Building the Kantorovich potential of five dipoles on 11 sites of a square lattice

A finite lattice model has five dipoles, at most one per site. The sites are A (0,0), B (1,0), C (0,1), D (1,1), E (2,1), F (0,2), G (1,2), H (2,2), J (3,2), K (0,3), L (1,3):

  A B
  C D E
  F G H J
  K L

The dipolar pair energy 400/r³ is rounded to w = 400, 141, 50, 36, 18, 15, 13, 9 at squared distances r² = 1, 2, 4, 5, 8, 9, 10, 13. The mean occupations are ρ = A 0.2, B 0.5, C 0.35, D 0.3, E 0.75, F 0.55, G 0.2, H 0.65, J 0.6, K 0.7, L 0.2. A plan is a mixture of configurations (lists of occupied sites) with these means, and V is the least mean repulsion of any plan. No quantum state with these occupations has less.

The pair energies are
    B   C   D   E   F   G   H   J   K   L
A 400 400 141  36  50  36  18   9  15  13
B     141 400 141  36  50  36  18  13  15
C         400  50 400 141  36  13  50  36
D             400 141 400 141  36  36  50
E                  36 141 400 141  18  36
F                     400  50  15 400 141
G                         400  50 141 400
H                             400  36 141
J                                  13  36
K                                     400

Given any potential u on the sites, call a configuration's repulsion minus its sum of u its net energy. If c is the lowest of the 462 net energies, averaging gives V ≥ c + Σ u_i ρ_i. Start from the Fermi–Amaldi potential, 4/5 of Σ_{j≠i} w_ij ρ_j, rounded: u = A 379, B 345, C 504, D 779, E 502, F 534, G 797, H 622, J 341, K 329, L 492. The lowest is ADFHL, with c = 886 − 379 − 779 − 534 − 622 − 492 = −1920, so V ≥ −1920 + 2425.6 = 505.6.

If every lowest configuration has at most k dipoles in a set S, but ρ(S) > k, raising u on S by δ gains δ(ρ(S) − k), until a fuller configuration ties. Each step scans many sets for an S with a large gain. It lists the configurations that are lowest, then one that ties with them soonest and its present net energy. A site written twice counts double, and is raised by 2δ.
1. S = BCDEFHJK has ρ = 4.4 but gets 3 from ADFHL. CEGJK has 4 there, at 758 − 504 − 502 − 797 − 341 − 329 = −1715, so δ = 205. Now u = (379, 550, 709, 984, 707, 739, 797, 827, 546, 534, 492), c = −2535, V ≥ 792.6.
2. S = BDEFK has ρ = 2.8 but gets 2 from ADFHL, CEGJK. BCEJK has 3 there, at 598 − 550 − 709 − 707 − 546 − 534 = −2448, so δ = 87. Now u = (379, 637, 709, 1071, 794, 826, 797, 827, 546, 621, 492), c = −2709, V ≥ 862.2.
3. S = EFHJK has ρ = 3.25 but gets at most 3 from ADFHL, BCEJK, CEGJK. DFHJK has 4 there, at 1268 − 1071 − 826 − 827 − 546 − 621 = −2623, so δ = 86. Now u = (379, 637, 709, 1071, 880, 912, 797, 913, 632, 707, 492), c = −2967, V ≥ 883.7.
4. S = EH has ρ = 1.4 but gets 1 from BCEJK, CEGJK, DFHJK. BCEHK has 2 there, at 921 − 637 − 709 − 880 − 913 − 707 = −2925, so δ = 42. Now u = (379, 637, 709, 1071, 922, 912, 797, 955, 632, 707, 492), c = −3009, V ≥ 900.5.
5. S = ABEFGHJ has ρ = 3.45 but gets 3 from BCEHK, BCEJK, CEGJK, DFHJK. BEFJL has 4 there, at 615 − 637 − 922 − 912 − 632 − 492 = −2980, so δ = 29. Now u = (408, 666, 709, 1071, 951, 941, 826, 984, 661, 707, 492), c = −3096, V ≥ 913.55.
6. S = AEHJKL has ρ = 3.1 but gets 3 from BCEHK, BCEJK, BEFJL, CEGJK, DFHJK. ADHJK has 4 there, at 845 − 408 − 1071 − 984 − 661 − 707 = −2986, so δ = 110. Now u = (518, 666, 709, 1071, 1061, 941, 826, 1094, 771, 817, 602), c = −3426, V ≥ 924.55.
7. S = AEFGH has ρ = 2.35 but gets at most 2 from ADHJK, BCEHK, BCEJK, BEFJL, CEGJK, DFHJK. ADFHK has 3 there, at 1028 − 518 − 1071 − 941 − 1094 − 817 = −3413, so δ = 13. Now u = (531, 666, 709, 1071, 1074, 954, 839, 1107, 771, 817, 602), c = −3452, V ≥ 929.1.
8. S = GHL has ρ = 1.05 but gets 1 from ADFHK, ADHJK, BCEHK, BEFHK, BEFJL, CEGJK, DFHJK. ADFHL has 2 there, at 886 − 531 − 1071 − 954 − 1107 − 602 = −3379, so δ = 73. Now u = (531, 666, 709, 1071, 1074, 954, 912, 1180, 771, 817, 675), c = −3525, V ≥ 932.75.
9. S = ACEFHJ has ρ = 3.1 but gets 3 from ADFHK, ADFHL, ADHJK, BCEHK, BEFHK, BEFJL, CEGJK, DFHJK. ADFHJ has 4 there, at 1001 − 531 − 1071 − 954 − 1180 − 771 = −3506, so δ = 19. Now u = (550, 666, 728, 1071, 1093, 973, 912, 1199, 790, 817, 675), c = −3582, V ≥ 934.65.
10. S = DE has ρ = 1.05 but gets 1 from ADFHJ, ADFHK, ADFHL, ADHJK, BCEHK, BEFHK, BEFJL, CEGJK, DFHJK. DEFJL has 2 there, at 1032 − 1071 − 1093 − 973 − 790 − 675 = −3570, so δ = 12. Now u = (550, 666, 728, 1083, 1105, 973, 912, 1199, 790, 817, 675), c = −3594, V ≥ 935.25.
11. S = EGHHJL has ρ = 3.05 but gets at most 3 from ADFHJ, ADFHK, ADFHL, ADHJK, BCEHK, BEFHK, BEFJL, CEGJK, DEFJL, DFHJK. BEFHL has 4 there, at 1032 − 666 − 1105 − 973 − 1199 − 675 = −3586, so δ = 8. Now u = (550, 666, 728, 1083, 1113, 973, 920, 1215, 798, 817, 683), c = −3618, V ≥ 935.65.

The lowest configurations can now be mixed into ρ, and such a plan attains the bound:
probability | configuration | repulsion | sum of u
0.2 | BEFHK | 141 + 36 + 36 + 13 + 36 + 400 + 18 + 50 + 400 + 36 = 1166 | 4784
0.2 | CEGJK | 50 + 141 + 13 + 50 + 141 + 141 + 18 + 50 + 141 + 13 = 758 | 4376
0.15 | BCEHK | 141 + 141 + 36 + 13 + 50 + 36 + 50 + 400 + 18 + 36 = 921 | 4539
0.1 | ADFHJ | 141 + 50 + 18 + 9 + 141 + 141 + 36 + 50 + 15 + 400 = 1001 | 4619
0.1 | ADHJK | 141 + 18 + 9 + 15 + 141 + 36 + 36 + 400 + 36 + 13 = 845 | 4463
0.1 | BEFJL | 141 + 36 + 18 + 15 + 36 + 141 + 36 + 15 + 141 + 36 = 615 | 4233
0.05 | BEFHL | 141 + 36 + 36 + 15 + 36 + 400 + 36 + 50 + 141 + 141 = 1032 | 4650
0.05 | DEFJL | 400 + 141 + 36 + 50 + 36 + 141 + 36 + 15 + 141 + 36 = 1032 | 4650
0.05 | DFHJK | 141 + 141 + 36 + 36 + 50 + 15 + 400 + 400 + 36 + 13 = 1268 | 4886
Hence V = 0.2·1166 + 0.2·758 + 0.15·921 + 0.1·1001 + 0.1·845 + 0.1·615 + 0.05·1032 + 0.05·1032 + 0.05·1268 = 935.65, which is 580.14 below the mean field, Σ_{i<j} w_ij ρ_i ρ_j = 1515.79. Relative to that 580.14, the gap was 74% initially, 9.0% after step 3, 1.9% after step 6, 0.17% after step 9 and 0.069% after step 10.

A state with this density exceeds V by its mean net energy above c. The next configurations are AEFHL (5 above), ADFHK (8 above), AEFHK (9 above), AEFJL (14 above), DFHJL (17 above) and AEGJK (20 above). So any state with this density, quantum or classical, whose repulsion is at most 936.15 has at least 90% of its probability on the ten lowest ones.